Temple's bound for an excited level of H₆⁵⁺ as a piece of the body-centred cubic lattice

Nuclei 1–6, each of charge 1, are fixed at (0,0,0), (1,1,1), (1,1,3), (2,2,0), (2,2,2) and (3,3,3), in units of 3/√3. An electron in ℝ³, at distances r₁, …, r₆ from them, has H = −½Δ − 1/r₁ − … − 1/r₆ in atomic units. We enclose the lowest level E that transforms like z under C₂h, about the centroid, from a trial function's mean ⟨H⟩ and variance σ².

Bounds are rounded outwards (lower ones down, upper ones up), and gaps come from the printed numbers. Each basis's ⟨H⟩ and Eckart's numerator are rounded up, and ρ and Eckart's denominator down.

The point group C₂h makes the sites within {1,6}, {2,5} and {3,4} equivalent. The distances, which the sums use unrounded, are
site | to 1 | to 2 | to 3 | to 4 | to 5 | to 6 | others' charge/distance, summed
1 | 0 | 3 | 5.74 | 4.90 | 6 | 9 | 0.989
2 | 3 | 0 | 3.46 | 3 | 3 | 6 | 1.46
3 | 5.74 | 3.46 | 0 | 5.74 | 3 | 4.90 | 1.17

All trial functions below have E's symmetry. If ρ is at most the next level of that symmetry, then ⟨(H−E)(H−ρ)⟩ ≥ 0, so E ≥ ⟨H⟩ − σ²/(ρ − ⟨H⟩) once ⟨H⟩ < ρ. Birman–Schwinger with N Sturmian shells on each of the 6 sites and a bounded tail certifies these floors under the first three such levels:
N | lowest | second | third | time
2 | −3.57 | −3.56 | −3.55 | 20 ms
4 | −2.14 | −2.08 | −2.03 | 20 ms
6 | −1.91 | −1.78 | −1.63 | 50 ms
8 | −1.86 | −1.72 | −1.51 | 0.1 s
12 | −1.85 | −1.70 | −1.46 | 1.7 s
13 | −1.840 | −1.698 | −1.449 | 2.3 s
So take ρ = −1.7.

As a first trial function u, add up
2e^(−0.8rᵢ²) + e^(−5rᵢ²) for i = 1, and its negative for i = 6;
5e^(−0.15rᵢ²) + 10e^(−0.8rᵢ²) + 5e^(−5rᵢ²) for i = 2, and its negative for i = 5;
−2e^(−0.8rᵢ²) − e^(−5rᵢ²) for i = 3, and its negative for i = 4.
With T = −½Δ and V = T − H, normalized u has ⟨T⟩ = 0.690, ⟨V⟩ = 2.503, ‖Tu‖² = 1.366, 2⟨Tu,Vu⟩ = 5.258 and ⟨V²⟩ = 7.456. So ⟨H⟩ is in [−1.814, −1.813] and σ² = ‖Hu‖² − ⟨H⟩² ≈ 1.366 − 5.258 + 7.456 − 3.287, from unrounded integrals, is at most 0.277, which gives E ≥ −1.814 − 0.277/0.113 ≥ −4.27.

Now give each site Gaussians with exponents 0.015×2.5ʲ, j = 0–32 for s, 0–16 for p, 0–7 for d and 2–5 for f, and keep their combinations of that symmetry; the interval integrals take 13 s. Temple uses the Ritz vector, and Lehmann's bound is Temple's maximized over the basis, which grows in j or in angular momentum, whichever gives the smaller σ². The split is the percentage of σ² within 0.1 of a site, from 0.1 to 1, and beyond 1 (uncertified).
basis | size | ⟨H⟩ | σ² ≤ | split | Temple | Lehmann | its gap/(−E)
s, j≤4 | 15 | −1.790 | 0.384 | 40/52/8 | −6.06 | −5.69 | 213%
s, j≤7 | 24 | −1.827 | 0.214 | 85/12/3 | −3.52 | −3.29 | 80%
s, j≤11 | 36 | −1.828 | 0.0464 | 84/5/11 | −2.20 | −2.18 | 19%
s, j≤16 | 51 | −1.8280 | 0.0114 | 36/18/46 | −1.918 | −1.907 | 4.3%
sp, j≤16 | 153 | −1.8336 | 0.00599 | 67/7/26 | −1.879 | −1.876 | 2.3%
sp, j≤21 | 168 | −1.8336 | 0.00254 | 21/18/61 | −1.853 | −1.850 | 0.89%
spd, j≤21 | 240 | −1.83432 | 0.000554 | 75/6/19 | −1.8385 | −1.8382 | 0.21%
spd, j≤26 | 255 | −1.83432 | 0.000189 | 27/18/55 | −1.8358 | −1.8355 | 0.064%
spdf, j≤26 | 303 | −1.834342 | 6.16×10⁻⁵ | 70/10/20 | −1.83481 | −1.83474 | 0.022%
spdf, j≤32 | 321 | −1.834342 | 2.41×10⁻⁵ | 24/25/51 | −1.83453 | −1.83446 | 0.0064%
In the last row Temple's bound is 2.41×10⁻⁵/0.134 ≈ 0.00018 under ⟨H⟩, and beats the Sturmian floor −1.840.

Raising the top exponent from 9.2 to 358 divides σ² by 4.6 and lifts Temple's bound by 1.3, while the unrounded ⟨H⟩ moves by 0.0009. A missing cusp costs variance in proportion to (charge × ψ)² at the site. The best ψ has |ψ| = 0.097 at {1,6}, |ψ| = 0.43 at {2,5} and |ψ| = 0.11 at {3,4}, which, counting every site, predicts shares of 4%, 90% and 6% (rounded to total 100%); within 0.1 of the sites, the row s, j≤7 has 5%, 92% and 3%.

Leaving out some of the 321 functions moves the two unrounded bounds as follows:
left out | ⟨H⟩ rises by | Lehmann falls by
j>11 | 4.1×10⁻⁶ | 0.26
exponents up to 0.0375 | 1.8×10⁻⁷ | 6.7×10⁻⁶
p | 0.00048 | 0.0091
d | 0.00040 | 0.0069
f | 2.0×10⁻⁵ | 0.00074
those on {1,6} | 0.0034 | 0.022
those on {2,5} | 0.091 | 0.82
those on {3,4} | 0.0038 | 0.0052

The second level's floor from N = 4, −2.08, is under E itself and can't serve as ρ. With ρ = −1.78 from N = 6, Temple's last gap would be 0.00044 in place of 0.00018. Lehmann's method with two levels under ρ = −1.45 gives E ≥ −1.83439. Its floor for the second level of this symmetry, with the second Ritz value, puts that level in [−1.691362, −1.691278], which is [0.14298, 0.14312] above E. By Eckart's inequality, at most (⟨H⟩ − E)/(ρ − E) ≤ 4.8×10⁻⁵/0.134 ≤ 0.00036 of the last Ritz vector's squared norm lies outside the true state. Altogether −1.83439 ≤ E ≤ −1.834342.